Is there a complete gap above band 1 of a hexagonal lattice with space group P6̄m2?

An atom in the infinite continuum has H = −∇² + V with

V = −0.5 [sin x − sin y − sin(x − y)] + 0.5 [sin x − sin y − sin(x − y)] cos z.

The coordinates are the phases bᵢ·r of the cell's reciprocal basis, so ∇² = ∂x² + ∂x∂y + ∂y² + 1.5∂z², with energies in units of ħ²b₁²/2m. Reciprocal vectors G = (h, j, l) have integer entries, and |G|² = h² + hj + j² + 1.5l². Bound Δ = min E₂(k) − max E₁(k), over the whole Brillouin zone of the primitive cell.

Bounds are rounded outwards (lower ones down, upper ones up), and squared distances are rounded up. Percentages and bounds on Δ come from the printed numbers, unless marked “before rounding” or “by slope”.

Term by term V ≥ −(0.5×3 + 0.5×3) = −3, and subdividing the cell proves V ≥ v = −2.6.

Symmetry and time reversal leave 1/24 of the zone, a polyhedron with corners Γ = (0, 0, 0), M = (1/2, 0, 0), K = (1/3, 1/3, 0), A = (0, 0, 1/2), L = (1/2, 0, 1/2) and H = (1/3, 1/3, 1/2), where |k|² ≤ 17/24. Plane waves up to a cutoff give upper bounds. On the rest H(k) ≥ d(G) = (|G| − |k|max)² − 2.6. If every d exceeds 0.6, subtracting Σ V|G⟩⟨G|V/(d − 0.6) over them (Schur) gives a lower matrix, whose levels below 0.6 are lower bounds at every k. Where a coarse search puts the edges, the two matrices give:

G² up to | waves | least d | E₁ at H | E₂ at M
3 | 27 | (√4 − 0.842)² − 2.6 ≈ −1.3 | ≤ −0.231, no lower bound | ≤ 0.270, no lower bound
6 | 59 | (√7 − 0.842)² − 2.6 ≈ 0.7 | [−8.679, −0.340] | [−6.585, 0.231]
10.5 | 149 | (√12 − 0.842)² − 2.6 ≈ 4.3 | [−0.3727, −0.3711] | [0.22686, 0.22707]

With 149 waves, the symmetry points and corners show that Δ ≤ 0.228 + 0.373 = 0.601:

k | levels for V = 0 | E₁ | E₂
Γ | 0, 1 (×6) | [−0.532, −0.531] | [0.521, 0.523]
M | 1/4 (×2) | [−0.499, −0.498] | [0.226, 0.228]
K | 1/3 (×3) | [−0.495, −0.493] | [0.235, 0.236]
A | 3/8 (×2) | [−0.395, −0.393] | [0.244, 0.245]
L | 5/8 (×4) | [−0.376, −0.373] | [0.361, 0.363]
H | 17/24 (×6) | [−0.373, −0.371] | [0.382, 0.384]

In between, use that H(k) − |k|² is affine in k. Cut the domain into eight cells and freeze the lowest state of each centre. Its energy is at least E₁ and convex in k, so the corners prove E₁ ≤ −0.209, as the worst cell keeps the better bound that the same test gave on a larger cell, from which it was cut:

corners (worst 6 cells) | top Ritz value there | bound kept from a larger cell
Γ, A, L, (1/6, 1/6, 1/4) | −0.401, −0.284, −0.185, −0.437 | −0.209 on Γ, A, L, H
(1/4, 0, 1/4), M, L, (1/6, 1/6, 1/4) | −0.440, −0.426, −0.234, −0.429 | –
(1/6, 1/6, 1/4), (5/12, 1/6, 1/4), K, H | −0.408, −0.433, −0.430, −0.242 | –
(1/6, 1/6, 1/4), M, L, H | −0.407, −0.380, −0.278, −0.252 | –
(1/6, 1/6, 1/4), A, L, H | −0.369, −0.277, −0.311, −0.284 | –
(1/6, 1/6, 1/4), M, K, (5/12, 1/6, 1/4) | −0.403, −0.464, −0.457, −0.425 | –

For E₂, cut the domain afresh, and in each cell add to the lower matrix a large multiple of the projector on the centre's lowest state. That has rank one, so the least eigenvalue μ is still at most E₂. For any point c, μ − |k − c|² is concave in k, so its least value at the corners bounds the whole cell. With rounded entries this gives E₂ ≥ 0.141:

corners (worst 6 cells) | μ there | c | squared distance to c | least difference
(1/6, 1/6, 1/4), M, L, H | 0.344, 0.222, 0.285, 0.299 | (0.43, 0.14, 0.21) | 0.066, 0.081, 0.141, 0.155 | 0.141
(1/6, 1/6, 1/4), (5/12, 1/6, 1/4), K, H | 0.339, 0.317, 0.230, 0.268 | (0.33, 0.33, 0.22) | 0.082, 0.022, 0.073, 0.118 | 0.150
Γ, A, L, H | 0.474, 0.206, 0.309, 0.321 | (0.11, 0.11, 0.43) | 0.314, 0.044, 0.129, 0.157 | 0.160
Γ, M, (1/4, 0, 1/4), (1/6, 1/6, 1/4) | 0.513, 0.170, 0.380, 0.364 | M | 0.250, 0, 0.157, 0.178 | 0.170
Γ, M, K, (1/6, 1/6, 1/4) | 0.486, 0.191, 0.195, 0.369 | (0.42, 0.16, 0) | 0.270, 0.020, 0.023, 0.157 | 0.171
(1/6, 1/6, 1/4), M, K, (5/12, 1/6, 1/4) | 0.354, 0.222, 0.223, 0.316 | (0.41, 0.16, 0) | 0.152, 0.020, 0.023, 0.094 | 0.200

Conversely, E₁ ≥ −0.3727 at H and E₂ ≤ 0.22707 at M, so Δ ≤ 0.59977. The slack is the distance to that, as a share of its size. Now bisect the worst cell repeatedly, each half keeping its parent's bound if that is better. Here the corner values and distances aren't rounded. For comparison, the last column uses only that √(E + 2.6) has slope at most 1 in k, with at least as many cells.

cells | max E₁ ≤ | min E₂ ≥ | Δ ≥ | slack | time | Δ ≥, by slope
3 + 3 | −0.140 | 0.090 | 0.230 | 62% | 89 ms | −2.621
8 + 8 | −0.209 | 0.143 | 0.352 | 41% | 0.4 s | −1.846
40 + 40 | −0.327 | 0.214 | 0.541 | 9.8% | 2.2 s | −0.682
200 + 200 | −0.3680 | 0.2268 | 0.5948 | 0.83% | 17 s | −0.065
800 + 200 | −0.3711 | 0.2268 | 0.5979 | 0.31% | 24 s | 0.225

So 0.5979 ≤ Δ ≤ 0.59977, and the gap is complete. Before rounding, the cutoff's uncertainty in the two levels behind the upper bound makes up nearly all of this interval. Discarding the cells whose bounds rule them out puts the minimum within 0.073 of M, up to symmetry.

The same proof at other depths gives:

V scaled by | max E₁ | min E₂ | Δ
0.25 | [0.510, 0.513] | [0.286, 0.289] | [−0.227, −0.221]
0.5 | [0.243, 0.264] | [0.288, 0.292] | [0.024, 0.049]
0.75 | [−0.041, −0.038] | [0.268, 0.270] | [0.306, 0.311]
1 | [−0.3727, −0.3711] | [0.2268, 0.22707] | [0.5979, 0.59977]

The gap opens between 0.25 and 0.5 times this depth.